Is there a bond in the 7iπg state of He₂³⁺?

An electron in ℝ³ has H = −½Δ − 2/r_A − 2/r_B in atomic units, with A and B fixed R apart. In ξ = (r_A+r_B)/R and η = (r_B−r_A)/R, the level that becomes 7i in the united atom, 7iπg, has axial angular momentum m = 1, no node in ξ and 5 nodes in η. With its energy E(R), does W = E + 4/R have a well, or dip under its limit at infinite R?

Bounds are rounded outwards (lower ones down, upper ones up), with distances after "good to" rounded up. The percentage and the limit on t come from the printed numbers, and are rounded down.

At large R, 7iπg becomes the antisymmetric pair of n = 4 parabolic states with n₁ = 0, n₂ = 2, at −1/8. There W ≈ −1/8 + 2/R − 12/R² − 36/R³ (uncertified), which repels at long range through the charges 2 and 1 of the fragments.

With E = −2p²/R², 2r_Ar_B(H−E) is the sum of X = −∂(ξ²−1)∂ + 1/(ξ²−1) + p²(ξ²−1) − 4Rξ on ξ > 1 and Y = −∂(1−η²)∂ + 1/(1−η²) + p²(1−η²) on |η| < 1. X's lowest eigenvalue α and Y's sixth β grow with p and cancel at the level, so 7iπg lies above a trial energy exactly when α + β > 0 there. On Laguerre and Legendre series, X and Y are diagonal plus a sum of squares. Dropping the squares beyond a cut gives exact floors under α and β, and zeroing the coefficients beyond it gives ceilings. At R = 38, cuts at N Laguerre and L Legendre terms of the right parity give:
N | L | W ≥ | W ≤ | above −1/8?
2 | 4 | −0.1338 | −0.0702 | undecided
2 | 5 | −0.0997 | −0.0792 | yes
2 | 6 | −0.0848 | −0.0813 | yes
3 | 7 | −0.0818 | −0.0816 | yes

By the virial theorem the product RE falls as R grows, with slope −⟨−½Δ⟩. So a floor under E at R keeps W ≥ −1/8 inwards as far as (RE + 4)/(−1/8). From R = 150:
E(150) ≥ −0.139, so RW ≥ 150×(−0.139) + 4 = −16.85, good to 135.
E(135) ≥ −0.141, so RW ≥ 135×(−0.141) + 4 = −15.035, good to 121.
E(121) ≥ −0.143, so RW ≥ 121×(−0.143) + 4 = −13.303, good to 107.
E(107) ≥ −0.145, so RW ≥ 107×(−0.145) + 4 = −11.515, good to 93.
E(93) ≥ −0.148, so RW ≥ 93×(−0.148) + 4 = −9.764, good to 79.
E(79) ≥ −0.153, so RW ≥ 79×(−0.153) + 4 = −8.087, good to 65.
E(65) ≥ −0.159, so RW ≥ 65×(−0.159) + 4 = −6.335, good to 51.
E(51) ≥ −0.17, so RW ≥ 51×(−0.17) + 4 = −4.67, good to 38.
E(38) ≥ −0.187, so RW ≥ 38×(−0.187) + 4 = −3.106, good to 25.
E(25) ≥ −0.214, so RW ≥ 25×(−0.214) + 4 = −1.35, good to 11.
E(11) ≥ −0.188, so RW ≥ 11×(−0.188) + 4 = 1.932, which isn't negative.
These 11 steps (90 ms) prove W ≥ −1/8 for all R ≤ 150. They exclude neither a well above −1/8 nor one beyond 150. The 2/R alone would allow steps of 2/(1/8) ≈ 16; the first is 15, and the shortest but the last 13.

At R = 38, E ≤ −0.18690 lies at least 0.0619 under −1/8, which is at least 58.8% of the repulsion 4/38. Multiplying both charges by t and dividing R by t multiplies E by t² and the repulsion by t³, so 7iπg would dip under its limit for t < 0.588.